Ground-state phase diagram of the Ising model on the honeycomb lattice

The infinite honeycomb lattice consists of the integer points (x, y) with x − y not divisible by 3, with metric R² = x² + xy + y². Each site has a spin σ = ±1, and H = Σ J σᵢσⱼ, counting each pair once, with couplings labelled by symmetry class.

class | R² | example | pairs per site
1 | 1 | (1,0) to (0,1) | 3/2
2 | 3 | (2,0) to (0,1) | 3
3 | 4 | (−1,0) to (1,0) | 3/2

Bound the ground-state energy per site, E₀, for all real J₁, J₂ and J₃.

With spatial averages C = ⟨σᵢσⱼ⟩, the energy per site is E = (3/2)J₁C₁ + 3J₂C₂ + (3/2)J₃C₃. An inequality that holds in every state of a small cluster can be averaged over all the cluster's symmetry images. That makes it a linear constraint on these moments in any configuration, periodic or not. Below, a, b, c, … are the values on a cluster's sites, in order, and brackets give the classes of their pairs.

On the triangle a (1,0), b (2,0), c (0,1) [ab, ac in class 1; bc in 2], ⟨(b+c−a)²⟩ = 3 − 4C₁ + 2C₂ ≥ 1, as the sum is odd, so L₁ = 1 − 2C₁ + C₂ ≥ 0.
On the right triangle a (−1,0), b (1,0), c (0,1) [bc in 1; ac in 2; ab in 3], (a+b−c)² ≥ 1 gives L₂ = 1 − C₁ − C₂ + C₃ ≥ 0.
On (2,0), (0,1), (1,2) [all pairs in class 2], (a+b+c)² ≥ 1 gives L₃ = 1 + 3C₂ ≥ 0.
On the sites of L₂, (b+c−a)² ≥ 1 gives L₄ = 1 + C₁ − C₂ − C₃ ≥ 0.
On the sites of L₁, (a+b+c)² ≥ 1 gives L₅ = 1 + 2C₁ + C₂ ≥ 0.
On a (1,0), b (2,0), c (0,1), d (2,1), e (0,2) [ab, ac, bd, ce in 1; ad, ae, bc, de in 2; be, cd in 3], ⟨(a−b−c+d+e)²⟩ = 5 − 8C₁ + 8C₂ − 4C₃ ≥ 1, so L₆ = 1 − 2C₁ + 2C₂ − C₃ ≥ 0.
On the sites of L₆, ⟨(a+b+c+d+e)²⟩ = 5 + 8C₁ + 8C₂ + 4C₃ ≥ 1, so L₇ = 1 + 2C₁ + 2C₂ + C₃ ≥ 0.

These enclose a polytope with 6 vertices. As E is linear, its least value at a vertex bounds E₀ from below.

vertex | k with Lₖ = 0 | C₁ | C₂ | C₃ | E
I | 1, 2, 4, 6 | 1 | 1 | 1 | (3J₁ + 6J₂ + 3J₃)/2
II | 2, 4, 5, 7 | −1 | 1 | −1 | (6J₂ − 3J₁ − 3J₃)/2
III | 1, 2, 3, 7 | 1/3 | −1/3 | −1 | (J₁ − 2J₂ − 3J₃)/2
IV | 3, 4, 5, 6 | −1/3 | −1/3 | 1 | (3J₃ − J₁ − 2J₂)/2
V | 1, 3, 6 | 1/3 | −1/3 | −1/3 | (J₁ − 2J₂ − J₃)/2
VI | 3, 5, 7 | −1/3 | −1/3 | 1/3 | (J₃ − J₁ − 2J₂)/2

Periodic structures realize these:
I: σ = +1 everywhere.
II: σ = −1 only where x − y ≡ 2 mod 3 (2-site cell).
III: σ = −1 only where x − y ≡ 1, 2 mod 6 (4-site cell).
IV: σ = −1 only where x + y ≡ 0 mod 2 (4-site cell).
V: σ = −1 only where y ≡ 0, 1 mod 4 (8-site cell).
VI: σ = −1 only where 4x − y ≡ 1, 2, 4, 11 mod 12 (8-site cell).

As all 6 are realized, the bound is always exact. A realized vertex is a ground state wherever no adjacent vertex (in brackets) is lower:
I: J₁ + J₃ ≤ 0 (II), J₁ + 4J₂ + 3J₃ ≤ 0 (III), J₁ + 2J₂ ≤ 0 (IV), J₁ + 4J₂ + 2J₃ ≤ 0 (V).
II: J₁ + J₃ ≥ 0 (I), J₁ ≥ 2J₂ (III), J₁ + 3J₃ ≥ 4J₂ (IV), J₁ + 2J₃ ≥ 4J₂ (VI).
III: J₁ + 4J₂ + 3J₃ ≥ 0 (I), 2J₂ ≥ J₁ (II), J₃ ≥ 0 (V), 2J₃ ≥ J₁ (VI).
IV: J₁ + 2J₂ ≥ 0 (I), 4J₂ ≥ J₁ + 3J₃ (II), J₁ ≥ 2J₃ (V), J₃ ≤ 0 (VI).
V: J₁ + 4J₂ + 2J₃ ≥ 0 (I), J₃ ≤ 0 (III), 2J₃ ≥ J₁ (IV).
VI: 4J₂ ≥ J₁ + 2J₃ (II), J₁ ≥ 2J₃ (III), J₃ ≥ 0 (IV).

The last table starts from the box in which each moment has its own range, and admits the Lₖ by cluster size. It counts the region's vertices and those that a structure realizes. The searches whose results were kept took 0.5 s.

inequalities | vertices | realized | relative volume
none | 8 | 2 | 5.79
up to 3 sites | 6 | 4 | 1.29
up to 5 sites | 6 | 6 | 1.00